Anticommutation bounds for the Kitaev–Ising model on a singly bridged pair of triangles

With Pauli matrices X, Y, Z on 6 sites, H is the sum of
−ZᵢZⱼ + 4XᵢXⱼ on i–j = 2–3, 4–6
−ZᵢZⱼ + 4YᵢYⱼ on i–j = 1–3, 4–5
3ZᵢZⱼ on i–j = 1–2, 3–4, 5–6
Bound its lowest eigenvalue E₀.

Bounds, including those on the stars' eigenvalues, are rounded outwards (lower ones down, upper ones up). Percentages come from the printed bounds.

The 11 terms alone give E₀ ≥ −4×1 − 4×4 − 3×3 = −29. If strings P anticommute in pairs, (Σ cP)² = Σ c². Split H into such groups, and add up their minima:
  4X₂X₃ + 4Y₁Y₃ + 3Z₁Z₂ ≥ −√41
  4X₄X₆ + 4Y₄Y₅ + 3Z₃Z₄ ≥ −√41
  the 5 terms left, one by one, ≥ −7
So E₀ ≥ −4×1 − 2×√41 − 3 ≥ −19.807.

Halving some terms between two groups does better:
  4X₂X₃ + 4Y₁Y₃ + 3Z₁Z₂ ≥ −√41
  2X₄X₆ + 2Y₄Y₅ + 3Z₃Z₄ ≥ −√17
  2X₄X₆ + 2Y₄Y₅ + 3Z₅Z₆ ≥ −√17
  the 4 terms left, one by one, ≥ −4
So E₀ ≥ −4×1 − √41 − 2×√17 ≥ −18.650.

Or split H into stars, each with half of each of one site's bonds. Their lowest eigenvalues are at least −3.001 for {1,2,5,6} and −3.965 for {3,4}, so E₀ ≥ −19.934.

From above, take a stabilizer state with Z₄Z₆ = Z₁Z₃ = +1 and X₄X₆ = Y₁Y₃ = −1. The other 7 terms average 0, as each anticommutes with one of these (Z₂Z₃ with Y₁Y₃, X₂X₃ with Z₁Z₃, Z₄Z₅ with X₄X₆, Y₄Y₅ with Z₄Z₆, Z₁Z₂ with Y₁Y₃, Z₃Z₄ with X₄X₆, Z₅Z₆ with X₄X₆). So E₀ ≤ −2×4 − 2×1 = −10.

Diagonalization certifies −14.76070 ≤ E₀ ≤ −14.76069. Relative to that upper bound, the groups are 26% off, the stars 35% and the stabilizer state 32%. A moment bound minimizes ⟨H⟩ requiring only ⟨O†O⟩ ≥ 0, for O in the span of 1 and:
  the 18 single Paulis (15 moments after symmetry): E₀ ≥ −25.334, 72% off
  the 11 terms, knowing only which anticommute (Lovász): E₀ ≥ −17.836, 21% off
  the terms, with their true products (26 moments): E₀ ≥ −15.305, 3.7% off
  + all strings on a site or bond (88 moments): E₀ ≥ −14.818, 0.39% off
  + products of touching terms (117 moments): E₀ ≥ −14.76070, <0.001% off
  + products of any two terms (124 moments, 0.1 s): E₀ ≥ −14.76070, <0.001% off

Uncertified means of each type of term:
term | Lovász | last relaxation | a ground state
ZZ on 2–3, 4–6 | 0.857 | 0.257 | 0.257
XX | −0.516 | −0.603 | −0.603
ZZ on 1–3, 4–5 | 0.857 | 0.257 | 0.257
YY | −0.516 | −0.603 | −0.603
ZZ on 1–2, 3–4, 5–6 | −0.684 | −0.454 | −0.454